Exactly solvable pieces for the spin-3/2 Heisenberg model on a bond-depleted pyrochlore lattice, J = (3/4, 3/4, 1)

Spins 3/2 sit on an infinite pyrochlore lattice with 1/3 of its bonds removed. Its 3D cell has four sites (A, B1, B2, C), and B2(1,0,0) is B2 shifted by (1,0,0) cells. Each cell's eight bonds form three symmetry classes:
class 1, J₁ = 3/4: B1–B2, B1–B2(1,0,0) (making chains)
class 2, J₂ = 3/4: A–B1, A–B1(0,−1,1), A–B2, A–B2(1,−1,1) (making sheets)
class 3, J₃ = 1: A–C, A–C(0,1,0) (making chains)
H = Σ J Sᵢ·Sⱼ counts each bond once, with ħ = 1. Bound the ground-state energy per site, e.

Decimal bounds are rounded outwards (lower ones down, upper ones up). Gaps and percentages come from the printed numbers.

Let cₖ be the mean of ⟨S·S⟩ over class k. The classes have 1/2, 1 and 1/2 bonds per site, so e = (3/8)c₁ + (3/4)c₂ + (1/2)c₃. An operator inequality on a small piece, averaged over its symmetry copies, constrains c₁, c₂ and c₃ in any state. Minimizing e under such constraints gives a lower bound. A piece's sites are numbered as listed, and a sum of spins shares its letter with its quantum number.

Single bonds allow −15/4 ≤ c₁, c₂, c₃ ≤ 9/4, so e ≥ −195/32, with the optimum c = (−15/4, −15/4, −15/4).

Stars.
(a) On the three-arm star {B1, A, B2, B2(1,0,0)}, K = S₂+S₃+S₄ and T = S₁+K give S₁·K = (1/2)T(T+1) − (1/2)K(K+1) − 15/8, with minimum −33/4 at (K, T) = (9/2, 3) (next −27/4 at (7/2, 2), then −21/4 at (5/2, 1)). Its bonds 1–3, 1–4 (class 1) and 1–2 (class 2) give 2c₁ + c₂ ≥ −33/4, which the last optimum's −45/4 violates.
(b) On the four-arm star {A, B1, B2, C, C(0,1,0)}, K = S₂+S₃+S₄+S₅ and T = S₁+K give S₁·K = (1/2)T(T+1) − (1/2)K(K+1) − 15/8, with minimum −21/2 at (K, T) = (6, 9/2) (next −9 at (5, 7/2), then −15/2 at (4, 5/2)). Its bonds 1–2, 1–3 (class 2) and 1–4, 1–5 (class 3) give 2c₂ + 2c₃ ≥ −21/2, which the last optimum's −15 violates.
(c) The four-arm star {B1, A, B2, B2(1,0,0), A(0,1,−1)} has the levels of (b). Its bonds 1–3, 1–4 (class 1) and 1–2, 1–5 (class 2) give 2c₁ + 2c₂ ≥ −21/2, which the last optimum's −15 violates.
By (a), (b) and (c), e = (1/8)(2c₁ + c₂) + (1/4)(2c₂ + 2c₃) + (1/16)(2c₁ + 2c₂) ≥ −33/32 − 21/8 − 21/32 = −69/16, now at c = (−3, −9/4, −3).

Simplices.
(d) On the triangle {A, B1, B2}, T = S₁+S₂+S₃ gives S₁·S₂ + S₁·S₃ + S₂·S₃ = (1/2)T(T+1) − 45/8, with minimum −21/4 at T = 1/2 (next −15/4 at 3/2, then −5/4 at 5/2). Its bonds 2–3 (class 1) and 1–2, 1–3 (class 2) give c₁ + 2c₂ ≥ −21/4, which the last optimum's −15/2 violates.
The new optimum also rests on a piece of an earlier kind.
(e) On the two-arm star {A, C, C(0,1,0)}, K = S₂+S₃ and T = S₁+K give S₁·K = (1/2)T(T+1) − (1/2)K(K+1) − 15/8, with minimum −6 at (K, T) = (3, 3/2) (next −9/2 at (2, 1/2), then −7/2 at (3, 5/2)). Its two bonds of class 3 give 2c₃ ≥ −6, which the last optimum's −6 just meets.
By (e) and (d), e = (1/4)(2c₃) + (3/8)(c₁ + 2c₂) ≥ −3/2 − 63/32 = −111/32, now at c = (−3/4, −9/4, −3).

Pieces with weighted inner bonds.
(f) On the 5-site piece {A, C, C(0,1,0), B1, B2}, K = S₄+S₅, L = S₂+S₃+K and T = S₁+L give 4S₁·L + 3S₄·S₅ = 2T(T+1) − 2L(L+1) + (3/2)K(K+1) − 75/4, with minimum −153/4 at (K, L, T) = (1, 4, 5/2) and (2, 5, 7/2) (next −141/4 at (0, 3, 3/2) and (3, 6, 9/2)). Its bonds 4–5 (class 1), 1–4, 1–5 (class 2) and 1–2, 1–3 (class 3), counted with their weights, give 3c₁ + 8c₂ + 8c₃ ≥ −153/4, which the last optimum's −177/4 violates.
(g) On the 7-site piece {A, C, C(0,1,0), B1, B2, B1(0,−1,1), B2(1,−1,1)}, K = S₄+S₅, L = S₆+S₇, M = S₂+S₃+K+L and T = S₁+M give 2S₁·M + 3S₆·S₇ + 3S₄·S₅ = T(T+1) − M(M+1) + (3/2)L(L+1) + (3/2)K(K+1) − 105/4, with minimum −69/2 at (K, L, M, T) = (0, 0, 3, 3/2), (0, 1, 4, 5/2) and (1, 1, 5, 7/2) (next −63/2), up to swapping like groups of sites. Its bonds 4–5, 6–7 (class 1), 1–4, 1–5, 1–6, 1–7 (class 2) and 1–2, 1–3 (class 3), counted with their weights, give 6c₁ + 8c₂ + 4c₃ ≥ −69/2, which the last optimum's −69/2 just meets.
(h) On the 7-site piece {A, C, C(0,1,0), B1, B2, B1(0,−1,1), B2(1,−1,1)}, K = S₄+S₅, L = S₆+S₇, M = S₂+S₃+K+L and T = S₁+M give 4S₁·M + 3S₆·S₇ + 3S₄·S₅ = 2T(T+1) − 2M(M+1) + (3/2)L(L+1) + (3/2)K(K+1) − 30, with minimum −105/2 at (K, L, M, T) = (1, 1, 5, 7/2), (1, 2, 6, 9/2) and (2, 2, 7, 11/2) (next −99/2), up to swapping like groups of sites. Its bonds 4–5, 6–7 (class 1), 1–4, 1–5, 1–6, 1–7 (class 2) and 1–2, 1–3 (class 3), counted with their weights, give 6c₁ + 16c₂ + 8c₃ ≥ −105/2, which the last optimum's −129/2 violates.
By (f), (g) and (h), e = (1/32)(3c₁ + 8c₂ + 8c₃) + (1/32)(6c₁ + 8c₂ + 4c₃) + (1/64)(6c₁ + 16c₂ + 8c₃) ≥ −153/128 − 69/64 − 105/128 = −99/32, now at c = (−11/4, −3/4, −3).

Trial states give upper bounds.
Point the spins in a plane, with A at 0°, B1 at 120°, B2 at 240°, C at 180° in every cell. Then c₁ = (9/4)cos 120°, c₂ = (9/4)cos 120° and c₃ = (9/4)cos 180°, so e ≤ −153/64 < −2.3906.
Put B2 and C down and A and B1 up in every cell. Then 2 of 2, 2 of 4 and 2 of 2 bonds are antiparallel, so c = (−9/4, 0, −9/4) and e ≤ −63/32 = −1.96875.
On each antiparallel bond, with i up and j down, now apply exp(−2iθ SˣᵢSʸⱼ), and write s = sin θ, u = cos θ. These gates commute, and a partner of spin S shortens a site's mean spin by u^(2S). Summing 2S over a site's partners gives m = 12 (A, B2) and 6 (B1, C). With g = uᵐ⁻¹, a gated bond's ⟨S·S⟩ is multiplied by gᵢgⱼ + s(gᵢ + gⱼ), and any other's by u^(2S) for each partner that its ends don't share:
  c₁ = −(9/4)u¹⁶ − (9/4)su⁵ − (9/4)su¹¹
  c₂ = (9/8)u¹² − (9/8)u²² − (9/4)su¹¹
  c₃ = −(9/4)u¹⁶ − (9/4)su⁵ − (9/4)su¹¹
At s = 0.13, c ≈ (−2.5098, −0.1834, −2.5098) and e ≤ −2.3336.
Or isolate the two-arm star {A, C, C(0,1,0)} and the bow tie {A(0,1,0), B1(0,1,0), B2(0,1,0), B1(0,0,1), B2(1,0,1)}, repeated by (1,0,0), (1,−2,1) and (0,0,1). Rotation-averaged ground states make all other bonds vanish. On {A, C, C(0,1,0)}, the levels are those of (e). On {A(0,1,0), B1(0,1,0), B2(0,1,0), B1(0,0,1), B2(1,0,1)}, K = S₂+S₃, L = S₄+S₅, M = K+L and T = S₁+M give (3/4)S₁·M + (3/4)S₄·S₅ + (3/4)S₂·S₃ = (3/8)T(T+1) − (3/8)M(M+1) + (3/8)L(L+1) + (3/8)K(K+1) − 225/32, with minimum −15/2 at (K, L, M, T) = (1, 1, 2, 1/2). So e ≤ (−6 − 15/2)/8 = −27/16 = −1.6875.

Each row keeps the pieces above it, except in the last column. Gaps run from the exact fractions above to the −153/64 of the coplanar state, relative to its magnitude.
pieces added | inequalities kept for these pieces (the strongest for each left side) | e ≥ | gap | e ≥ from these and single bonds
single bonds | 6 | −6.0938 | 155% | −6.0938
stars | 10 | −4.3125 | 80% | −4.3125
simplices | 1 | −3.4688 | 45% | −3.8438
pieces with weighted inner bonds | 45 | −3.0938 | 29% | −3.0938
The last column also rests on:
  for simplices, e = (1/2)c₃ + (3/8)(c₁ + 2c₂) ≥ −15/8 − 63/32 = −123/32
Of the inequalities kept in all rows together, 48 aren't printed above, as no bound in the table needs them.

So −3.0938 ≤ e ≤ −2.3906. The coplanar state, with c = (−9/8, −9/8, −9/4), leaves slack 63/8 in (f), 39/4 in (g) and 39/4 in (h). Multiplied by 1/32, 1/32 and 1/64, that is 35%, 43% and 22% of the gap of 45/64. With e ≤ −153/64, the inequalities above force −3.563 ≤ c₂ ≤ 0.688; −3.000 ≤ c₃ ≤ −0.843.

Varying J₂ alone also uses:
  2c₁ ≥ −6, from equal weights on the two-arm star {B1, B2, B2(1,0,0)}
  2c₁ + 8c₂ ≥ −33/2, from weights 2 (1–2, 1–3, 1–4, 1–5) and 1 (2–3, 4–5) on the bow tie {A, B1, B2, B1(0,−1,1), B2(1,−1,1)}
  2c₁ + 8c₂ + 4c₃ ≥ −51/2, from weights 2 (1–2, 1–3, 1–4, 1–5, 1–6, 1–7) and 1 (4–5, 6–7) on the 7-site piece {A, C, C(0,1,0), B1, B2, B1(0,−1,1), B2(1,−1,1)}
The bound is then a broken line:
J₂ | optimal c | e ≥
0 to 1/2 | (−3, −9/16, −3) | −21/8 − (9/16)J₂
1/2 to 1 | (−11/4, −3/4, −3) | −81/32 − (3/4)J₂
1 to 3/2 | (−3/4, −15/8, −9/4) | −45/32 − (15/8)J₂
3/2 to 2 | (9/4, −21/8, −9/4) | −9/32 − (21/8)J₂